Barta bounds for the 4fσ level of NLi⁹⁺ at R = 3

An electron in ℝ³ has H = −½Δ − 7/r_A − 3/r_B in atomic units, with A and B fixed 3 apart. With ξ = (r_A+r_B)/3 and η = (r_B−r_A)/3, 4fσ is f(ξ)g(η), where f has no node and g has 3 nodes. We enclose its energy E without any integral.

Bounds are rounded outwards (lower ones down, upper ones up). Gaps come from the printed bounds.

For E = −(2/9)p², 2r_Ar_B(H−E) acts on fg as the sum of
X = −(ξ²−1)∂² − 2ξ∂ + p²(ξ²−1) − 30ξ and Y = −(1−η²)∂² + 2η∂ + p²(1−η²) − 12η.
X's lowest eigenvalue α and Y's fourth β grow with p and cancel at 4fσ, so α + β ≥ 0 at some p proves E ≥ −(2/9)p². Barta's inequality, applied between the nodes, keeps them within the ranges of Xf/f and Yg/g for trial functions with the right numbers of nodes. These ratios have poles unless Xf and Yg vanish at the nodes.

From below, take p = 5, t = (ξ−1)/(ξ+1) in [0,1), and f = (ξ+1)^(2) e^(−5ξ). Then Xf/f has the term (10×3 − 30)ξ = 0, and the rest is −22 − 4t, which runs from −22.000 at t = 0 to −26.000 at 1. So α ≥ −26.00.
Put g = (η+0.81)(η−0.57)(η−0.93)exp(∫v dη) with v = ℓ + (η+0.81)(η−0.57)(η−0.93)(−0.6), where ℓ ≈ 1.557 + 2.713η − 0.635η² has the least degree that makes Yg vanish at −0.81, 0.57 and 0.93. Then Yg/g = 25 − 12η − 25η² − (1−η²)(4.813 + 7.679η + 7.383η² − 2.938η³ − 3.700η⁴ + 0.265η⁵ + 0.36η⁶) + 2η(1.300 + 3.123η − 0.221η² − 0.6η³) − (−7.361 − 12.897η − 19.821η² + 2.151η³ + 3.6η⁴), the last bracket coming from differentiating the factor (η+0.81)(η−0.57)(η−0.93). That is
27.548 − 4.182η − 1.501η² + 8.024η³ + 6.282η⁴ − 3.202η⁵ − 4.060η⁶ + 0.265η⁷ + 0.36η⁸,
whose turning and end values are 27.725 at η = −1, 28.689 at −0.50, 26.253 at 0.43 and 29.533 at 1. So β ≥ 26.25, α + β ≥ 0.25, and E ≥ −(2/9)(5)² ≥ −5.56. Here and below, coefficients are shown rounded, but each step and value uses the exact ones.

From above, take p = 4.34, and f = (ξ+1)^(2.456) e^(−4.34ξ). Then Xf/f has the term (8.68×3.456 − 30)ξ ≤ −0.00192, and the rest is −23.774 − 6.032t, which runs from −23.774 at t = 0 to −29.806 at 1. Adding the ξ term's −0.00192, α ≤ −23.77.
Put g = (η+0.734)(η−0.515)(η−0.918)exp(∫v dη) with v = ℓ + (η+0.734)(η−0.515)(η−0.918)(−0.127), where ℓ ≈ 1.584 + 1.904η − 0.691η² has the least degree that makes Yg vanish at −0.734, 0.515 and 0.918. Then Yg/g = 18.836 − 12η − 18.836η² − (1−η²)(4.350 + 4.888η + 1.676η² − 2.771η³ − 0.140η⁴ + 0.153η⁵ + 0.016η⁶) + 2η(1.540 + 1.978η − 0.602η² − 0.127η³) − (−9.169 − 13.681η − 11.368η² + 3.788η³ + 0.762η⁴)
= 23.655 − 0.126η − 0.839η² + 2.667η³ + 0.800η⁴ − 2.924η⁵ − 0.156η⁶ + 0.153η⁷ + 0.016η⁸,
whose turning and end values are 23.706 at η = −1, 23.053 at −0.75, 23.659 at −0.06, 23.612 at 0.28, 23.768 at 0.73 and 23.245 at 1. So β ≤ 23.77, α + β ≤ 0, and E ≤ −(2/9)(4.34)² ≤ −4.18.

At p = 5, β's floor 26.25 becomes 25.70 with the node −0.81 at −0.86, 24.19 with the node −0.81 at −0.76, 22.00 with the node 0.57 at 0.52, 23.96 with the node 0.57 at 0.62, 7.11 with the node 0.93 at 0.88, −125.89 with the node 0.93 at 0.98 and 26.81 without the coefficient −0.6. A floor can rise here because the certificate's numbers were rounded. Without (ξ+1)^(2), Xf/f would fall like −20ξ and give no bound.

Tuning p, the nodes and the polynomials in the two exponents, of the listed degrees in t and η, gives these bounds on E. It starts from a fit to the finite-difference results below. The slack is how far the floors lie under α and β at the true p.
degrees | lower | upper | gap/(−E) | slack under α, β | time
0, 3 | −5.33 | −4.19 | 26% | 5, 0.3 | 60 ms
0, 4 | −5.28 | −4.20 | 25% | 5, 0.2 | 70 ms
1, 5 | −4.324 | −4.299 | 0.58% | 0.006, 0.02 | 0.1 s
1, 6 | −4.324 | −4.299 | 0.58% | 0.006, 0.02 | 0.1 s
2, 7 | −4.3197 | −4.3179 | 0.042% | 0.001, 0.003 | 0.1 s
3, 9 | −4.31887 | −4.31863 | 0.0056% | 1×10⁻⁵, 0.0005 | 0.2 s
4, 11 | −4.318763 | −4.318734 | 0.00067% | <10⁻⁶, 7×10⁻⁵ | 0.2 s

Finite differences, uncertified, give E ≈ −4.31875 and α = −β ≈ −23.97, with g vanishing at η ≈ −0.746, 0.519 and 0.919.